H₂⁺ at a bond length of 1.5 in a trap: a lower bound from the local energy, built term by term

An electron moves around two fixed nuclei on the z axis: A, of charge 1, at z = −0.75, and B, of charge 1, at z = 0.75. Its distances are a from A, b from B and r from the origin. A harmonic trap of frequency 0.5 is centred on the origin. E is the ground-state energy. In atomic units, without the constant Coulomb energy between A and B,
  H = −∇²/2 + V, with V = −1/a − 1/b + r²/8.
A large variational calculation gives E ≈ −1.053002 (computed). The task is to prove a lower bound without a basis set.

Use the prolate spheroidal coordinates λ = 2(a + b)/3 and μ = 2(a − b)/3, and let p = λ² − μ², so that λ ≥ 1, −1 ≤ μ ≤ 1 and V = 9(−1 + λ² + μ²)/128 − 8λ/(3p). The lowest state is unique and has no nodes, so it is a function of λ and μ that is even in μ. With Δ = ∇²,
  |∇λ|² = 16(λ² − 1)/(9p), |∇μ|² = 16(1 − μ²)/(9p), ∇λ·∇μ = 0, Δλ = 32λ/(9p), Δμ = −32μ/(9p).

The local energy of φ = exp(−S) is
  W = Hφ/φ = V + ΔS/2 − |∇S|²/2.
For any state ψ of this form, integration by parts gives ⟨ψ|H − W|ψ⟩ = ∫|∇ψ − ψ∇φ/φ|²/2 ≥ 0, so E ≥ inf W (Barta's inequality). Here S must be finite inside the region. It may have cusps, but no kink across a surface, which would add a delta function to W. W is concave in the coefficients of S, so optimizing them is a convex problem with one constraint for each configuration, and only a few constraints are active. Adding a multiple of f to S changes W at the rate Δf/2 − ∇S·∇f. It can raise the best bound by at most its coefficient times the sum of these rates, weighted by the active constraints' Lagrange multipliers. Limits are for ε → 0⁺. Where W diverges, the constraint is that its leading coefficient is not negative, and the rates are those of that coefficient. The rates use the printed coefficients. Multipliers and optimized values are only computed. The multipliers add up to 1, apart from those where W diverges, and negligible ones are left out. “Proved” means that W ≥ the bound, with its denominators cleared, was verified rigorously for all configurations by Bernstein subdivision. Proved bounds are rounded down, and the gaps and their percentages come from the bounds and E as printed.

Start with S = αλ, for which
  W = −8α²(λ² − 1)/(9p) + 9(−1 + λ² + μ²)/128 + 8(2α − 3)λ/(9p).
With α = 1.53, E ≥ −1.87 is proved, which leaves a gap of 0.82 to the computed E.
At the optimum, the active constraint is:
  (1) λ = 1.38, μ = 1 (on the axis, 0.29 from B): multiplier 1
Constraint (1) lies on μ = 1, where
  W = −8α²/9 + 9λ²/128 + 8(2α − 3)λ/(9(λ² − 1)).

Each new term comes from a scan of simple ones, with constants sized from the variational wave function. Every candidate in turn is added, with all the coefficients roughly optimized, and one is picked by how much of the gap it closes, with a penalty for a long Δf. The other candidates shown are sampled afterwards, favouring those that gain, but leaving out any that beat it or nearly tie. Pairs of the candidates shown are tried too, though some may be skipped. A pair is kept only if it looks clearly better than those tried that include the term picked and have no tiny coefficient. The search also tries dropping a term that it added earlier, or changing any constant in it. These tries are reported only when they are adopted.

Round 1. About 35 candidates are tried for a term βf, including these:
  f = μ²/λ², Δf = 32(1/λ² − 3μ²/λ⁴ − 2μ²/λ²)/(9p).
  f = μ⁴, Δf = 64(3μ² − 5μ⁴)/(9p).
  f = 1/λ, Δf = −32/(9λ³p).
  f = μ², Δf = 32(1 − 3μ²)/(9p).
  f = μ⁴/λ², Δf = 32(2μ²/λ² − μ⁴/λ⁴ − 3μ⁴/λ²)/(3p).
  f = λ², Δf = 32(3λ² − 1)/(9p).
  f = ln(5 + λ), Δf = (32λ/(5 + λ) − 16(λ² − 1)/(5 + λ)²)/(9p).
With all the coefficients optimized again:
  f | rate at (1) | best β | bound
  μ²/λ² | −0.59 | −0.47 | −1.67
  μ⁴ | −7.9 | −0.12 | −1.34
  1/λ | 0.68 | 0.068 | −1.83
  μ² | −3.9 | −0.22 | −1.16
  μ⁴/λ² | −2.7 | −0.27 | −1.45
  λ² | 1.8 | 0.048 | −1.79
  ln(5 + λ) | −0.023 | −3.5 | −1.80
Keep μ², so that S = αλ + βμ².
With β = −0.22 and α = 1.2, E ≥ −1.165 is proved, which leaves a gap of 0.11.
At the optimum, the active constraint is:
  (1) λ = 1.51, μ = 0.64 (0.65 from B): multiplier 1

Round 2. About 30 candidates are tried for a term γf, including these:
  f = λ².
  f = ln(λ² + μ²), Δf = 32(2 + λ² + μ²)/(9(λ² + μ²)²).
  f = μ⁴/λ².
  f = ln(1 + λ²μ²), Δf = −32(λ²μ² − 1)/(9(1 + λ²μ²)²).
  f = ln(3 − μ²), Δf = (32(3μ² − 1)/(3 − μ²) + 64(μ⁴ − μ²)/(3 − μ²)²)/(9p).
With all the coefficients optimized again:
  f | rate at (1) | best γ | bound
  λ² | 1.1 | 0.086 | −1.059
  ln(λ² + μ²) | −0.41 | −0.066 | −1.139
  μ⁴/λ² | 0.52 | 0.015 | −1.155
  ln(1 + λ²μ²) | −0.66 | −0.0064 | −1.159
  ln(3 − μ²) | −0.063 | −0.065 | −1.158
Keep λ², so that S = αλ + βμ² + γλ².
With γ = 0.086, β = −0.2 and α = 0.9412, E ≥ −1.0591 is proved, which leaves a gap of 0.0061.
At the optimum, the active constraints are:
  (1) λ = 2.11, μ = 0.63 (1.1 from B): multiplier 0.58
  (2) λ = 1.16, μ = 0.63 (0.40 from B): multiplier 0.42

Round 3. About 30 candidates are tried for a term δf, including these:
  f = 1/(2 + μ) + 1/(2 − μ), Δf = (32μ/(2 + μ)² + 32(1 − μ²)/(2 + μ)³ − 32μ/(2 − μ)² + 32(1 − μ²)/(2 − μ)³)/(9p).
  f = 1/λ.
  f = ln(3 − μ²).
  f = 1/(1.3 + μ) + 1/(1.3 − μ), Δf = (32μ/(1.3 + μ)² + 32(1 − μ²)/(1.3 + μ)³ − 32μ/(1.3 − μ)² + 32(1 − μ²)/(1.3 − μ)³)/(9p).
  f = μ⁴.
  f = ln(1 + λ²μ²).
With all the coefficients optimized again:
  f | rates at (1), (2) | weighted sum | best δ | bound
  1/(2 + μ) + 1/(2 − μ) | 0.036, 0.15 | 0.084 | 0.040 | −1.0558
  1/λ | 0.40, −0.65 | −0.041 | no gain (meaning under about 1% of what is left to gain)
  ln(3 − μ²) | −0.031, −0.13 | −0.073 | −0.047 | −1.0558
  1/(1.3 + μ) + 1/(1.3 − μ) | 0.51, 2.2 | 1.2 | 0.0016 | −1.0572
  μ⁴ | 0.42, 1.8 | 1.0 | 0.0040 | −1.0551
  ln(1 + λ²μ²) | −1.2, 0.22 | −0.60 | −0.0010 | −1.0583
Keep μ⁴, so that S = αλ + βμ² + γλ² + δμ⁴.
With δ = 0.004, γ = 0.086, β = −0.2031 and α = 0.939, E ≥ −1.0552 is proved, which leaves a gap of 0.0022.
At the optimum, the active constraints are:
  (1) λ = 2.12, μ = 0.47 (1.2 from B): multiplier 0.59
  (2) λ = 1.16, μ = 0.48 (0.51 from B): multiplier 0.37
  (3) λ = 1.17, μ = 1 (on the axis, 0.13 from B): multiplier 0.04

Round 4. About 25 candidates are tried for a term ηf, including these:
  f = ln(0.3 + λ²μ²), Δf = (32(λ² − μ²)/(0.3 + λ²μ²) + 64(λ²μ⁴ − λ⁴μ²)/(0.3 + λ²μ²)²)/(9p).
  f = ln(1.5 − μ²), Δf = (32(3μ² − 1)/(1.5 − μ²) + 64(μ⁴ − μ²)/(1.5 − μ²)²)/(9p).
  f = ln(10 + λ²), Δf = (32(3λ² − 1)/(10 + λ²) + 64(λ² − λ⁴)/(10 + λ²)²)/(9p).
  f = 1/(1.3 + μ) + 1/(1.3 − μ).
With all the coefficients optimized again:
  f | rates at (1), (2), (3) | weighted sum | best η | bound
  ln(0.3 + λ²μ²) | −1.9, −0.096, −3.5 | −1.3 | −0.000024 | −1.05504
  ln(1.5 − μ²) | −0.24, −0.92, 19 | 0.28 | 0.00088 | −1.05492
  ln(10 + λ²) | −0.26, 0.29, 0.86 | −0.012 | −0.083 | −1.05460
  1/(1.3 + μ) + 1/(1.3 − μ) | 0.47, 1.8, −53 | −1.2 | −0.00022 | −1.05492
Keep ln(10 + λ²), so that S = αλ + βμ² + γλ² + δμ⁴ + η ln(10 + λ²).
With η = −0.08, δ = 0.004, γ = 0.0906, β = −0.203 and α = 0.9457, E ≥ −1.05463 is proved, which leaves a gap of 0.0016.

In all, S = 0.9457λ − 0.203μ² + 0.0906λ² + 0.004μ⁴ − 0.08 ln(10 + λ²)
gives E ≥ −1.05463. The gap is 0.20% of the first one. Optimized, all the terms give −1.05460, and leaving out one that was added earlier would give:
  without μ²: −1.239
  without λ²: −1.085
  without μ⁴: −1.0584